A particle in a polyomino of 21 squares

· A · · · ·
B C D · · ·
E F G · · ·
H I J K L ·
M N O P Q R
S T U · · ·

A to U are unit squares. Bound the lowest eigenvalue λ of the continuum −∇² in the lettered region, with ψ = 0 on its walls. Then bound the probabilities of some well-occupied squares.

Bounds, including those on probabilities, are rounded outwards (lower ones down, upper ones up). Gaps and the probabilities' ranges come from the printed bounds.

Enlarging the region lowers λ, so the enclosing 6×6 box gives λ ≥ π²(1/36 + 1/36) ≥ 0.5483. Rounding it into a disc of the same area 21 also lowers it (Faber–Krahn), so λ ≥ 2.4048²π/21 ≥ 0.8651. Along a wall-to-wall chord of length ℓ, the kinetic energy is at least π²/ℓ² per unit probability. Summed over the axis-parallel chords through a point, 1/ℓ² is 1/36 + 1/36 = 1/18 in N; 1/36 + 1/25 = 61/900 in I, M and O; 1/25 + 1/25 = 2/25 in H and J; 1/36 + 1/9 = 5/36 in C, F and T; 1/25 + 1/9 = 34/225 in B, D, E, G, S and U; 1/36 + 1/4 = 5/18 in P and Q; and no less in A, K, L and R. So λ ≥ π²/18 ≥ 0.5483.

The inscribed 3×5 rectangle BCDEFGHIJMNOSTU gives λ ≤ 34π²/225 ≤ 1.492. A better trial state mixes the normalized ground states of two rectangles, each extended by zero: u₁ on BCDEFGHIJMNOSTU (3×5, level 1.492) and u₂ on HIJKLMNOPQ (5×2, level 2.863). Where they overlap, (∫uᵢuⱼ, ∫∇uᵢ·∇uⱼ) is (0.540, 0.427) for u₁u₂. These are rounded to the safe side, and ψ = 5u₁ + u₂ has ∫ψ² ≥ 31.4 and ∫|∇ψ|² ≤ 44.433, so λ ≤ 1.416.

Hersch's method gives each shared edge its own number p, and adds p∫ψ² over that edge to the energy on one side and −p∫ψ² on the other, which changes nothing in total. Each square then separates into intervals with these Robin coefficients at their ends (∞ at walls), and λ is at least the lowest square's level. The table gives each interval's two coefficients and its ground state, with rounded constants and coordinates measured within the square, and adds up the exact levels, each rounded down.

square | x ends: ground state | y ends: ground state | level ≥
A | (∞, ∞): sin(πx) | (−2.95, ∞): sinh(2.93(1−y)) | 9.869 − 8.605 = 1.264
B | (∞, −0.84): sin(0.682x) | (−0.73, ∞): sin(0.876(1−y)) | 0.464 + 0.767 = 1.231
C | (0.84, 0.78): cos(1.19x − 0.61) | (−0.83, 2.95): sinh(0.440(1−y) + 0.15) | 1.422 − 0.194 = 1.228
D | (−0.78, ∞): sin(0.795(1−x)) | (−0.79, ∞): sin(0.777(1−y)) | 0.631 + 0.604 = 1.235
E | (∞, −0.67): sin(0.963x) | (−0.22, 0.73): cos(0.546y + 0.38) | 0.927 + 0.297 = 1.224
F | (0.67, 0.37): cos(0.969x − 0.60) | (−0.26, 0.83): sin(0.545(1−y) + 0.58) | 0.939 + 0.296 = 1.235
G | (−0.37, ∞): sin(1.29(1−x)) | (−0.69, 0.79): sinh(0.657(1−y) + 1.2) | 1.668 − 0.432 = 1.236
H | (∞, −0.7): sin(0.921x) | (0.17, 0.22): cos(0.614y − 0.27) | 0.847 + 0.377 = 1.224
I | (0.7, 0.23): cos(0.906x − 0.66) | (0.16, 0.26): cos(0.635y − 0.25) | 0.821 + 0.403 = 1.224
J | (−0.23, 1.2): sin(0.721(1−x) + 0.54) | (0.13, 0.69): cos(0.841y − 0.15) | 0.519 + 0.706 = 1.225
K | (−1.2, 1.29): sinh(1.19(1−x) + 1.6) | (0.09, ∞): sin(1.63(1−y)) | −1.419 + 2.644 = 1.225
L | (−1.29, ∞): sinh(0.960(1−x)) | (−0.15, ∞): sin(1.47(1−y)) | −0.923 + 2.158 = 1.235
M | (∞, −0.72): sin(0.891x) | (0.85, −0.17): cos(0.659y − 0.91) | 0.794 + 0.434 = 1.228
N | (0.72, 0.18): cos(0.884x − 0.68) | (0.84, −0.16): cos(0.665y − 0.90) | 0.781 + 0.442 = 1.223
O | (−0.18, 1.06): cos(0.727x + 0.24) | (1.28, −0.13): sin(0.837y + 0.58) | 0.528 + 0.701 = 1.229
P | (−1.06, 1.32): sinh(1.03(1−x) + 1.0) | (∞, −0.09): sin(1.51y) | −1.054 + 2.284 = 1.230
Q | (−1.32, 2.95): sinh(1.23(1−x) + 0.44) | (∞, 0.15): sin(1.66y) | −1.515 + 2.758 = 1.243
R | (−2.95, ∞): sinh(2.93(1−x)) | (∞, ∞): sin(πy) | −8.605 + 9.869 = 1.264
S | (∞, −0.72): sin(0.891x) | (∞, −0.85): sin(0.661y) | 0.794 + 0.436 = 1.230
T | (0.72, 0.17): cos(0.878x − 0.69) | (∞, −0.84): sin(0.682y) | 0.770 + 0.464 = 1.234
U | (−0.17, ∞): sin(1.45(1−x)) | (∞, −1.28): sinh(0.943y) | 2.115 − 0.889 = 1.226

Hence λ ≥ 1.223, set by N. Subdividing tightens this. Each row below uses the optimal p on its grid for the lower bound, and Rayleigh–Ritz with piecewise biquadratic functions for the upper one. Graded parts grow as 1:3:5:… from both ends.

parts per side | numbers p | functions | lower | upper | gap/upper | time
1 | 30 | 61 | 1.228 | 1.295 | 5.2% | 8 ms
2 equal | 144 | 289 | 1.253 | 1.288 | 2.7% | 20 ms
4 equal | 624 | 1249 | 1.269 | 1.285 | 1.2% | 60 ms
8 equal | 2592 | 5185 | 1.2769 | 1.2838 | 0.54% | 0.2 s
8 graded | 2592 | 5185 | 1.2795 | 1.2832 | 0.29% | 0.2 s
16 graded | 10560 | 21121 | 1.2820 | 1.2831 | 0.086% | 1.5 s

The certificate's 1.223 closes 86% of the gap between Faber–Krahn's 0.8651 and the upper bound 1.2831.

Add a potential ±v where the ground state has probability P. As a trial state it gives λ(±v) ≤ λ ± vP, so with λ ≤ 1.2831, Hersch's lower bounds on λ(+v) and λ(−v) confine P.

place | v | λ(+v) ≥ | λ(−v) ≥ | proved range of P | best trial state
I | 0.2 | 1.3217 | 1.2392 | 19.3% to 22.0% | 20.6%
N | 0.2 | 1.3099 | 1.2505 | 13.4% to 16.3% | 14.9%
J | 0.2 | 1.3057 | 1.2555 | 11.3% to 13.8% | 12.5%
F | 0.2 | 1.3045 | 1.2559 | 10.7% to 13.6% | 12.1%